CO₃²⁹⁺ as a T, lowest π state: a lower bound from the local energy, built term by term

An electron moves around these fixed nuclei, with positions (x, y, z) in bohr:
  1: charge 6 at (−0.41, 0, 0)
  2: charge 8 at (0.99, 0, 0)
  3: charge 8 at (−0.41, 1.4, 0)
  4: charge 8 at (−0.41, −1.4, 0)
E is the lowest level that is odd in z. In atomic units, without the constant repulsion between the nuclei, H = −∇²/2 + V, where V is the sum over the nuclei of −(charge)/(distance from the nucleus). The lowest such state is χ = z times a positive function, as it has no nodes beyond those that its symmetry forces. Since ∇²χ = 0, ∇²(χf) = χΔf, where Δf = ∇²f + 2∇χ·∇f/χ.
A variational calculation with many Gaussians gives E ≈ −21.28 (computed). The task is to prove a lower bound without a basis set.

Terms that are alike share a coefficient, and are written as sums:
  Σ is over all the nuclei
  Σ_A is over nucleus 1
  Σ_B is over nucleus 2
  Σ_C is over nuclei 3 and 4
  Σ_K is over the pair (1, 2), 1.4 apart
  Σ_L is over the pairs (1, 3) and (1, 4), 1.4 apart
  Σ_M is over the pairs (2, 3) and (2, 4), 2.0 apart
  Σ_T is over the triples (1, 2, 3) and (1, 2, 4)
Inside a sum, a, b and d are the electron's distances from the first, second and third nucleus. So |∇a| = 1 and Δa = 4/a, and c = ∇a·∇b is the cosine of the angle between the directions to the two nuclei. Also r² = x² + y² + z².

The local energy of φ = χ exp(−S) is
  W = Hφ/φ = V + ΔS/2 − |∇S|²/2.
For any state ψ of this symmetry, integration by parts gives ⟨ψ|H − W|ψ⟩ = ∫|∇ψ − ψ∇φ/φ|²/2 ≥ 0, so E ≥ inf W (Barta's inequality). Here S must be finite inside the region. It may have cusps, but no kink across a surface, which would add a delta function to W. W is concave in the coefficients of S, so optimizing them is a convex problem with one constraint for each configuration, and only a few constraints are active. Adding a multiple of f to S changes W at the rate Δf/2 − ∇S·∇f. It can raise the best bound by at most its coefficient times the sum of these rates, weighted by the active constraints' Lagrange multipliers. Limits are for ε → 0⁺. Where W diverges, the constraint is that its leading coefficient is not negative, and the rates are those of that coefficient. The rates use the printed coefficients. Multipliers and optimized values are only computed. The multipliers add up to 1, apart from those where W diverges, and negligible ones are left out. “Proved” means that W ≥ the bound was verified for all configurations by interval arithmetic on boxes, with 1/r as a coordinate far away, and with each pole bounded through its coefficient. Proved bounds are rounded down, and the gaps and their percentages come from the bounds and E as printed.

Start with S = α Σ_A(a) + β Σ_B(a) + γ Σ_C(a), a product of orbitals on all the nuclei. W's poles at the nuclei must not be negative, so α ≥ 3, β ≥ 4 and γ ≥ 4. But far away all the ∇a are parallel, so |∇S|² tends to at least 225, and the best bound is only −225/2. S needs each cusp only near its own nucleus.

Each new term comes from a scan of simple ones, with additive constants sized from the variational calculation. Every candidate in turn is added, with all the coefficients roughly optimized, and one is picked by how close its bound comes to the computed E, with a penalty for a long formula. The other candidates shown are sampled afterwards, favouring those that gain, but leaving out any that beat it or nearly tie. Pairs of the candidates shown are tried too, though some may be skipped. A pair is kept only if it looks clearly better than those tried that include the term picked and have no tiny coefficient. The search also tries dropping a term that it added earlier, or changing any additive constant in it. These tries are reported only when they are adopted.

Round 1. About 320 candidates are tried for a term δf, including these:
  f = ln(0.7 Σ_A(exp(−8a)) + Σ_B(exp(−8a)) + Σ_C(exp(−8a))).
  f = ln(1.5 Σ_A(exp(−2a)) + Σ_B(exp(−2a)) + Σ_C(exp(−2a))).
  f = Σ_L((a − b)²), Δf = Σ_L(20 − 8a/b − 8b/a − 4c).
  f = Σ_M((a − b)²/(a + b)²), Δf = Σ_M(8(a − b)/(a(a + b)²) − 8(a − b)/(b(a + b)²) + 4(1 − c)/(a + b)² − 8(a − b)²/(a(a + b)³) − 8(a − b)²/(b(a + b)³) + 12(1 + c)(a − b)²/(a + b)⁴).
With all the coefficients optimized again:
  f | best δ | bound
  ln(0.7 Σ_A(exp(−8a)) + Σ_B(exp(−8a)) + Σ_C(exp(−8a))) | −0.37 | −27.2
  ln(1.5 Σ_A(exp(−2a)) + Σ_B(exp(−2a)) + Σ_C(exp(−2a))) | −2.0 | −21.8
  Σ_L((a − b)²) | −0.72 | −38.0
  Σ_M((a − b)²/(a + b)²) | −3.5 | −29.0
Keep ln(1.5 Σ_A(exp(−2a)) + Σ_B(exp(−2a)) + Σ_C(exp(−2a))), so that S = α Σ_A(a) + β Σ_B(a) + γ Σ_C(a) + δ ln(1.5 Σ_A(exp(−2a)) + Σ_B(exp(−2a)) + Σ_C(exp(−2a))).
With δ = −2, γ = 0.54, β = 0.56 and α = −0.37, E ≥ −21.8 is proved, which leaves a gap of 0.52 to the computed E.
At the optimum, the active constraints are:
  (1) (0.24, 0, 0.53), 0.84 from nucleus 1: multiplier 0.7
  (2) (−0.86, 0, 0), 0.45 from nucleus 1: multiplier 0.23
  (3) (−0.61, 1.57, 0), 0.26 from nucleus 3: multiplier 0.04
  (4) (1.22, 0, 0), 0.23 from nucleus 2: multiplier 0.03

Round 2. About 320 candidates are tried for a term ηf, including these:
  f = Σ_L(1/(1 + ab)), Δf = Σ_L(−4a/(b(1 + ab)²) − 4b/(a(1 + ab)²) − 2c/(1 + ab)² + 2a²/(1 + ab)³ + 2b²/(1 + ab)³ + 4abc/(1 + ab)³).
  f = ln(Σ_A(exp(−3a)) + Σ_B(exp(−3a)) + 10 Σ_C(exp(−3a))).
  f = ln(Σ_A(exp(−4a)) + Σ_B(exp(−4a)) + 30 Σ_C(exp(−4a))).
One more from the sample is left out, because its weighted sum of rates is unreliable.
With all the coefficients optimized again:
  f | rates at (1), (2), (3), (4) | weighted sum | best η | bound
  Σ_L(1/(1 + ab)) | 0.39, 0.61, −0.38, 1.5 | 0.44 | 0.11 | −21.75
  ln(Σ_A(exp(−3a)) + Σ_B(exp(−3a)) + 10 Σ_C(exp(−3a))) | 2.2, 1.9, −7.5, −9.6 | 1.4 | 0.13 | −21.63
  ln(Σ_A(exp(−4a)) + Σ_B(exp(−4a)) + 30 Σ_C(exp(−4a))) | 4.6, 3.8, −10, −14 | 3.3 | 0.052 | −21.67
Keep ln(Σ_A(exp(−3a)) + Σ_B(exp(−3a)) + 10 Σ_C(exp(−3a))), so that S = α Σ_A(a) + β Σ_B(a) + γ Σ_C(a) + δ ln(1.5 Σ_A(exp(−2a)) + Σ_B(exp(−2a)) + Σ_C(exp(−2a))) + η ln(Σ_A(exp(−3a)) + Σ_B(exp(−3a)) + 10 Σ_C(exp(−3a))).
With η = 0.13, δ = −2.24, γ = 0.7, β = 0.56 and α = −0.66, E ≥ −21.64 is proved, which leaves a gap of 0.36.
At the optimum, the active constraints are:
  (1) (0.05, 0.39, 0.54), 0.81 from nucleus 1: multiplier 0.79
  (2) (−0.71, 0, 0), 0.30 from nucleus 1: multiplier 0.16
  (3) (1.32, 0, 0), 0.33 from nucleus 2: multiplier 0.05

Round 3. About 320 candidates are tried for a term ζf, including these:
  f = Σ_L(ln(a² + b²)), Δf = Σ_L(20/(a² + b²) − 4a²/(a² + b²)² − 4b²/(a² + b²)² − 8abc/(a² + b²)²).
  f = ln(Σ_A(exp(−2a)) + 0.2 Σ_B(exp(−2a)) + Σ_C(exp(−2a))).
  f = Σ_L(1/(a + b)), Δf = Σ_L(−4/(a(a + b)²) − 4/(b(a + b)²) + 4(1 + c)/(a + b)³).
  f = 1/Σ(a), for which, with m for the sum, ∇m = Σ((1)∇a), Δm = Σ(4/a) and Δf = 2|∇m|²/m³ − Δm/m².
  f = ln(Σ_A(exp(−2a)) + 30 Σ_B(exp(−2a)) + Σ_C(exp(−2a))).
  f = Σ_L(ln(1 + (a − b)²)), Δf = Σ_L(8(a − b)/(a(1 + (a − b)²)) − 8(a − b)/(b(1 + (a − b)²)) + 4(1 − c)/(1 + (a − b)²) + 8(a − b)²(c − 1)/(1 + (a − b)²)²).
With all the coefficients optimized again:
  f | rates at (1), (2), (3) | weighted sum | best ζ | bound
  Σ_L(ln(a² + b²)) | −0.109, 2.85, −7.15 | 0.012 | no gain (meaning under about 1% of what is left to gain)
  ln(Σ_A(exp(−2a)) + 0.2 Σ_B(exp(−2a)) + Σ_C(exp(−2a))) | 0.69, −4.0, 1.2 | −0.035 | no gain
  Σ_L(1/(a + b)) | 0.37, −1.2, 1.0 | 0.15 | 0.19 | −21.60
  1/Σ(a) | 0.013, 0.0092, 0.26 | 0.025 | 0.59 | −21.61
  ln(Σ_A(exp(−2a)) + 30 Σ_B(exp(−2a)) + Σ_C(exp(−2a))) | −0.62, 1.8, −2.0 | −0.30 | −0.22 | −21.59
  Σ_L(ln(1 + (a − b)²)) | 1.3, −4.4, 1.8 | 0.41 | 0.031 | −21.62
Keep ln(Σ_A(exp(−2a)) + 30 Σ_B(exp(−2a)) + Σ_C(exp(−2a))), so that S = α Σ_A(a) + β Σ_B(a) + γ Σ_C(a) + δ ln(1.5 Σ_A(exp(−2a)) + Σ_B(exp(−2a)) + Σ_C(exp(−2a))) + η ln(Σ_A(exp(−3a)) + Σ_B(exp(−3a)) + 10 Σ_C(exp(−3a))) + ζ ln(Σ_A(exp(−2a)) + 30 Σ_B(exp(−2a)) + Σ_C(exp(−2a))).
With ζ = −0.2, η = 0.1, δ = −2.1, γ = 0.69, β = 0.28 and α = −0.624, E ≥ −21.6 is proved, which leaves a gap of 0.32.
At the optimum, the active constraints are:
  (1) (−0.12, 0.35, 0.56), 0.72 from nucleus 1: multiplier 0.86
  (2) (−0.64, 0, 0), 0.23 from nucleus 1: multiplier 0.08
  (3) (1.31, 0, 0), 0.32 from nucleus 2: multiplier 0.06

Round 4. About 310 candidates are tried for a term κf, including these:
  f = Σ_L(ln(1 + (a − b)²)).
  f = Σ_T(ln(a + b + d)).
  f = Σ_A(√(1 + a²)), Δf = Σ_A(5/√(1 + a²) − a²/((1 + a²)√(1 + a²))).
  f = Σ_L(ln(0.1 + (a − b)²)), Δf = Σ_L(8(a − b)/(a(0.1 + (a − b)²)) − 8(a − b)/(b(0.1 + (a − b)²)) + 4(1 − c)/(0.1 + (a − b)²) + 8(a − b)²(c − 1)/(0.1 + (a − b)²)²).
  f = Σ_M((a − b)⁴), Δf = Σ_M(16(a − b)³/a − 16(a − b)³/b + 24(1 − c)(a − b)²).
One more from the sample is left out, because its weighted sum of rates is unreliable.
With all the coefficients optimized again:
  f | rates at (1), (2), (3) | weighted sum | best κ | bound
  Σ_L(ln(1 + (a − b)²)) | 1.2, −8.2, 1.8 | 0.48 | 0.16 | −21.51
  Σ_T(ln(a + b + d)) | −0.16, 1.3, −3.1 | −0.22 | −0.23 | −21.54
  Σ_A(√(1 + a²)) | 0.18, 1.5, −3.2 | 0.083 | 0.67 | −21.55
  Σ_L(ln(0.1 + (a − b)²)) | −0.096, −15, 3.8 | −1.1 | −0.011 | −21.58
  Σ_M((a − b)⁴) | 2.2, 0.64, −210 | −11 | −0.0013 | −21.58
Keep Σ_L(ln(1 + (a − b)²)), so that S = α Σ_A(a) + β Σ_B(a) + γ Σ_C(a) + δ ln(1.5 Σ_A(exp(−2a)) + Σ_B(exp(−2a)) + Σ_C(exp(−2a))) + η ln(Σ_A(exp(−3a)) + Σ_B(exp(−3a)) + 10 Σ_C(exp(−3a))) + ζ ln(Σ_A(exp(−2a)) + 30 Σ_B(exp(−2a)) + Σ_C(exp(−2a))) + κ Σ_L(ln(1 + (a − b)²)).
With κ = 0.16, ζ = −0.27, η = 0.15, δ = −2.2, γ = 0.6, β = 0.15 and α = −0.45, E ≥ −21.53 is proved, which leaves a gap of 0.25.
At the optimum, the active constraints are:
  (1) (−0.07, 0.39, 0.54), 0.75 from nucleus 1: multiplier 0.66
  (2) (−0.28, 0, 0.49), 0.51 from nucleus 1: multiplier 0.26
  (3) (−0.5, 1.8, 0), 0.41 from nucleus 3: multiplier 0.07
  (4) (1.3, 0, 0), 0.31 from nucleus 2: multiplier 0.01
  (5) (ε − 0.41, 0, 0), on nucleus 1: εW → 2α − 3.57δ − 4.56η − 1.36ζ − 3.78κ − 6 (to three digits), multiplier 0.12

Round 5. About 310 candidates are tried for a term νf, including these:
  f = ln(Σ(exp(−5a))), for which, with m for the sum, ∇m = Σ((−5 exp(−5a))∇a), Δm = Σ((25 − 20/a) exp(−5a)) and Δf = Δm/m − |∇m|²/m².
  f = Σ_M(ab/(2 + a + b)), Δf = Σ_M(4a/(b(2 + a + b)) + 4b/(a(2 + a + b)) + 2c/(2 + a + b) − 2a(3 + c)/(2 + a + b)² − 2b(3 + c)/(2 + a + b)² + 4ab(1 + c)/(2 + a + b)³).
  f = ln(Σ_A(exp(−8a)) + Σ_B(exp(−8a)) + 10 Σ_C(exp(−8a))).
  f = ln(Σ_A(exp(−2a)) + Σ_B(exp(−2a)) + 0.03 Σ_C(exp(−2a))).
  f = x/(0.3 + r²), Δf = 8r²x/(0.3 + r²)³ − 14x/(0.3 + r²)².
  f = Σ_M(ln(1 + (a − b)²)), Δf = Σ_M(8(a − b)/(a(1 + (a − b)²)) − 8(a − b)/(b(1 + (a − b)²)) + 4(1 − c)/(1 + (a − b)²) + 8(a − b)²(c − 1)/(1 + (a − b)²)²).
  f = Σ_M((a − b)²/(a + b)²).
With all the coefficients optimized again:
  f | rates at (1), (2), (3), (4), (5) | weighted sum | best ν | bound
  ln(Σ(exp(−5a))) | 3.3, −3.0, 2.3, −7.1, −10 | 0.29 | 0.015 | −21.511
  Σ_M(ab/(2 + a + b)) | 0.078, −0.00076, −2.4, 1.0, 0 | −0.11 | −0.64 | −21.482
  ln(Σ_A(exp(−8a)) + Σ_B(exp(−8a)) + 10 Σ_C(exp(−8a))) | 9.9, −5.3, 3.6, −11, −16 | 3.4 | 0.0053 | −21.499
  ln(Σ_A(exp(−2a)) + Σ_B(exp(−2a)) + 0.03 Σ_C(exp(−2a))) | 0.80, −0.77, 6.3, −2.2, −3.8 | 0.29 | 0.18 | −21.479
  x/(0.3 + r²) | −0.36, 1.3, −0.25, 0.58, 0 | 0.089 | no gain
  Σ_M(ln(1 + (a − b)²)) | 1.7, 3.7, −3.5, −7.4, 0 | 1.8 | 0.025 | −21.490
  Σ_M((a − b)²/(a + b)²) | 0.45, 0.48, 0.62, −1.8, 0 | 0.45 | 0.051 | −21.497
Keep ln(Σ_A(exp(−2a)) + Σ_B(exp(−2a)) + 0.03 Σ_C(exp(−2a))), so that S = α Σ_A(a) + β Σ_B(a) + γ Σ_C(a) + δ ln(1.5 Σ_A(exp(−2a)) + Σ_B(exp(−2a)) + Σ_C(exp(−2a))) + η ln(Σ_A(exp(−3a)) + Σ_B(exp(−3a)) + 10 Σ_C(exp(−3a))) + ζ ln(Σ_A(exp(−2a)) + 30 Σ_B(exp(−2a)) + Σ_C(exp(−2a))) + κ Σ_L(ln(1 + (a − b)²)) + ν ln(Σ_A(exp(−2a)) + Σ_B(exp(−2a)) + 0.03 Σ_C(exp(−2a))).
With ν = 0.18, κ = 0.27, ζ = −0.26, η = 0.19, δ = −2.47, γ = 0.5, β = 0.16 and α = −0.27, E ≥ −21.49 is proved, which leaves a gap of 0.21.

Round 6. About 310 candidates are tried for a term τf, including these:
  f = Σ_L(a/(2 + b)), Δf = Σ_L(4/(a(2 + b)) − 4a/(b(2 + b)²) − 2c/(2 + b)² + 2a/(2 + b)³).
  f = ln(Σ(1/(3 + a))), for which, with m for the sum, ∇m = Σ((−1/(3 + a)²)∇a), Δm = Σ(2/(3 + a)³ − 4/(a(3 + a)²)) and Δf = Δm/m − |∇m|²/m².
  f = Σ_K(ln(a² + b²)), Δf = Σ_K(20/(a² + b²) − 4a²/(a² + b²)² − 4b²/(a² + b²)² − 8abc/(a² + b²)²).
  f = Σ_C(ln(0.5 + a)), Δf = Σ_C(4/(a(0.5 + a)) − 1/(0.5 + a)²).
  f = (x³ − 3xy²)/(0.3 + r²)³, Δf = −66x³/(0.3 + r²)⁴ + 198xy²/(0.3 + r²)⁴ + 48r²x³/(0.3 + r²)⁵ − 144r²xy²/(0.3 + r²)⁵.
With all the coefficients optimized again:
  f | best τ | bound
  Σ_L(a/(2 + b)) | −0.46 | −21.473
  ln(Σ(1/(3 + a))) | 4.9 | −21.446
  Σ_K(ln(a² + b²)) | −0.032 | −21.474
  Σ_C(ln(0.5 + a)) | −0.23 | −21.465
  (x³ − 3xy²)/(0.3 + r²)³ | 0.0045 | −21.476
Keep ln(Σ(1/(3 + a))), so that S = α Σ_A(a) + β Σ_B(a) + γ Σ_C(a) + δ ln(1.5 Σ_A(exp(−2a)) + Σ_B(exp(−2a)) + Σ_C(exp(−2a))) + η ln(Σ_A(exp(−3a)) + Σ_B(exp(−3a)) + 10 Σ_C(exp(−3a))) + ζ ln(Σ_A(exp(−2a)) + 30 Σ_B(exp(−2a)) + Σ_C(exp(−2a))) + κ Σ_L(ln(1 + (a − b)²)) + ν ln(Σ_A(exp(−2a)) + Σ_B(exp(−2a)) + 0.03 Σ_C(exp(−2a))) + τ ln(Σ(1/(3 + a))).
With τ = 5, ν = 0.2, κ = 0.22, ζ = −0.32, η = 0.14, δ = −2.49, γ = 0.69, β = 0.365 and α = 0.004, E ≥ −21.45 is proved, which leaves a gap of 0.17.

In all, S = 0.004 Σ_A(a) + 0.365 Σ_B(a) + 0.69 Σ_C(a) − 2.49 ln(1.5 Σ_A(exp(−2a)) + Σ_B(exp(−2a)) + Σ_C(exp(−2a))) + 0.14 ln(Σ_A(exp(−3a)) + Σ_B(exp(−3a)) + 10 Σ_C(exp(−3a))) − 0.32 ln(Σ_A(exp(−2a)) + 30 Σ_B(exp(−2a)) + Σ_C(exp(−2a))) + 0.22 Σ_L(ln(1 + (a − b)²)) + 0.2 ln(Σ_A(exp(−2a)) + Σ_B(exp(−2a)) + 0.03 Σ_C(exp(−2a))) + 5 ln(Σ(1/(3 + a)))
gives E ≥ −21.45. The gap is 0.80% of the binding energy, −E.